Inner projections for two particles on a 3-sphere, with dipolar repulsion

Two spin-½ fermions on the surface of a 3-sphere in ℝ⁴ have H = −½(∇₁² + ∇₂²) + V, with V = 5/r³ along the chord r, for unit radius. E is the lowest level of symmetry ¹Fᵉ, whose states are functions of r times (ζ₁z₂ − ζ₂z₁)(ζ₁² − ζ₂²), with ζ = x + iy.

Bounds are rounded outwards (lower ones down, upper ones up). Gaps come from the printed numbers.

Write the state as f(r) times the free state with orbital momenta 1 and 3. On f, H = 9 + K + V, and means ⟨…⟩ have the weight r⁶(4 − r²)^(5/2) on [0, 2]. Here Krᵏ = ¼k(k + 12) rᵏ − k(k + 5) rᵏ⁻², so Kr = −6/r + (13/4)r and Kr² = −14 + 7r². Its levels are 0, 7, 16, … ⟨Krᵏ⟩ = 0 and ⟨r⟩ = μ = (65536/15015)/π ≈ 1.389328 give ⟨r⁻¹⟩ = (13/24)μ, ⟨r²⟩ = 2, ⟨r³⟩ = (32/15)μ, ⟨r⁴⟩ = 9/2, ⟨r⁵⟩ = (256/51)μ, ⟨r⁶⟩ = 11 and ⟨r⁷⟩ = (4096/323)μ.

Schwarz's inequality gives V ≥ |g⟩⟨g|/⟨g²/V⟩ for any g. Choosing g = (K − ε)f makes this weaker repulsion solvable: it lifts as many of K's levels above ε as the quadratic form G = ⟨fg⟩ + ⟨g²/V⟩ has negative directions. Try f = 1, with Kf = 0 and 1/V = r³/5:
⟨r³f²⟩ = ⟨r³⟩ = (32/15)μ.
So G ≈ 0.59278ε² − ε, negative from 0 to 1.687. Hence E − 9 ≥ 1.686.

At ε = 2.126, one level must be lifted:
f = 1 − 4.7r + 0.53r²
g = 28.2/r − 9.546 − 5.2828r + 2.58322r²
⟨fg⟩ ≈ ⟨28.2/r − 142.086 + 54.5294r + 22.353r² − 14.94102r³ + 1.369107r⁴⟩ ≈ −38.5215
⟨g²/V⟩ ≈ ⟨159.048r − 107.6789r² − 41.36476r³ + 49.31057r⁴ − 4.282172r⁵ − 5.458654r⁶ + 1.334605r⁷⟩ ≈ 38.5134.
G ≈ −0.0081 < 0, so E − 9 ≥ 2.126. Bazley's projection on 1, 2, 4, 8 and 16 of K's eigenfunctions gives 1.686, 2.050, 2.1222, 2.126580 and 2.12661718.

Building f from the first n of 1, r, r², …, with Rayleigh–Ritz in the same, encloses E − 9. Gaps are relative to V's shift of this level, about 2.13.
n | lower | upper | gap | time
2 | 2.117 | 2.130 | 0.61% | 10 ms
3 | 2.12639 | 2.12668 | 0.014% | 10 ms
4 | 2.12657 | 2.12668 | 0.0052% | 20 ms
6 | 2.126603 | 2.126625 | 0.0010% | 20 ms
8 | 2.12661667 | 2.12661752 | 4.0×10⁻⁵% | 30 ms
12 | 2.126617384 | 2.126617397 | 6.1×10⁻⁷% | 70 ms
So 11.126617384 ≤ E ≤ 11.126617397.